Two-photon Rabi model with a Stark term and a Kerr term: bounds on ⟨a†a⟩

A doublet (σz = ±1, σ₊ = σ₋† = |↑⟩⟨↓|) couples to an untruncated oscillator a. In units of a's quantum,
H = a†a + 2.5σz + 0.5σz a†a + 0.25a†²a² + 0.4(a² + a†²)(σ₊ + σ₋).
Enclose ⟨a†a⟩ in the lowest of the states that H connects to |0,↓⟩ (no quanta).

Bounds are rounded outwards (lower ones down, upper ones up), and pivots are rounded down. Widths come from the printed numbers.

a²σ₊ annihilates |0,↓⟩, and a†²σ₊ and a†²σ₋ alternately generate |0,↓⟩, |2,↑⟩, |4,↓⟩, |6,↑⟩, |8,↓⟩, …. In this chain d(n) = ⟨n|H|n⟩ and β(n) = ⟨n−1|H|n⟩², counting sites from 0.
|4j,↓⟩: d(2j) = 4j − 2.5 − 0.5(4j) + 0.25(4j)(4j−1) = 4j² + j − 2.5, β(2j) = 0.16(4j)(4j−1).
|4j+2,↑⟩: d(2j+1) = (4j+2) + 2.5 + 0.5(4j+2) + 0.25(4j+2)(4j+1) = 4j² + 9j + 6, β(2j+1) = 0.16(4j+2)(4j+1).
Thus d = −2.5, 6, 2.5, 19, 15.5, 40, 36.5, 69, … and β = 0, 0.32, 1.92, 4.8, 8.96, 14.4, 21.12, 29.12, ….

The lowest state is a trial state for H + εa†a, whose lowest level therefore obeys E(ε) ≤ E(0) + ε⟨a†a⟩. So E(0) is needed from above, and E(±ε) from below. The state ψ = (100, −7, 2) has Σψ² = 10053 and Σdψ² = −25000 + 294 + 10 = −24696, and the links subtract 2(700√0.32 + 14√1.92) ≥ 830.7, so ⟨H⟩ ≤ (−24696 − 830.7)/10053 ≤ −2.5392. Its own value of a†a, (98 + 16)/10053 ≈ 0.0113, is no bound.

For ε = 0.05, d(2j) = 4j² + 1.2j − 2.5 and d(2j+1) = 4j² + 9.2j + 6.1. For any weight q > 0, a link can lower the energy by at most qψ(n)² + (β/q)ψ(n−1)², by a completed square. So H ≥ diag R, with R(n) = d(n) − q(n) − β(n+1)/q(n+1) and q(0) = 0. The weights q(2j) = 4j and q(2j+1) = 3.2(4j+2) give
R(2j) = 4j² + 1.2j − 2.5 − 4j − 0.05(4j+1) = 4j² − 3j − 2.55,
R(2j+1) = 4j² + 9.2j + 6.1 − 3.2(4j+2) − 0.16(4j+3) = 4j² − 4.24j − 0.78.
Beyond site 3, R(n) ≥ R(5) = 6.74 ≥ x = −2.5389, so there the pivots of H − x, eliminated inwards by p(n) = d(n) − x − β(n+1)/p(n+1), are at least q(n). From q(4) = 8, rounding down:
p(3): 21.8389 − 8.96/8 → 20.7189
p(2): 5.2389 − 4.8/20.7189 → 5.0072
p(1): 8.6389 − 1.92/5.0072 → 8.2554
p(0): 0.0389 − 0.32/8.2554 → 0.0001
All are positive, so E(0.05) ≥ −2.5389.

For ε = −0.05, d(2j) = 4j² + 0.8j − 2.5 and d(2j+1) = 4j² + 8.8j + 5.9. The same q gives R(2j) = 4j² − 3.4j − 2.55 and R(2j+1) = 4j² − 4.64j − 0.98. Beyond site 3, R(n) ≥ R(5) = 5.74 ≥ x = −2.54, and from q(4) = 8:
p(3): 21.24 − 8.96/8 → 20.12
p(2): 4.84 − 4.8/20.12 → 4.6014
p(1): 8.44 − 1.92/4.6014 → 8.0227
p(0): 0.04 − 0.32/8.0227 → 0.0001
So E(−0.05) ≥ −2.54.

Hence ⟨a†a⟩ ≥ (−2.5389 + 2.5392)/0.05 = 0.006 and ⟨a†a⟩ ≤ (−2.5392 + 2.54)/0.05 = 0.016. With more digits in the energies, and ⟨a†a⟩ ≈ 0.0112 as the scale:
last site kept | ε | lower | upper | width/⟨a†a⟩
1 | ±0.1 | −0.013 | 0.033 | 4.1
1 | ±0.01 | −0.22 | 0.24 | 41
1 | ±0.001 | −2.22 | 2.24 | 398
3 | ±0.1 | 0.0107 | 0.0118 | 0.098
3 | ±0.01 | 0.0107 | 0.0118 | 0.098
3 | ±0.001 | 0.0063 | 0.0162 | 0.88
6 | ±0.1 | 0.01079 | 0.01172 | 0.083
6 | ±0.01 | 0.011183 | 0.011275 | 0.0082
6 | ±0.001 | 0.0112244 | 0.0112337 | 8.3e-4

The curvature −E″(0) ≈ 0.0091 adds about 0.0091|ε| to the width at small ε, while errors in the energies are divided by |ε|. From the row with last site 6 and ε = ±0.001, 0.0112244 ≤ ⟨a†a⟩ ≤ 0.0112337.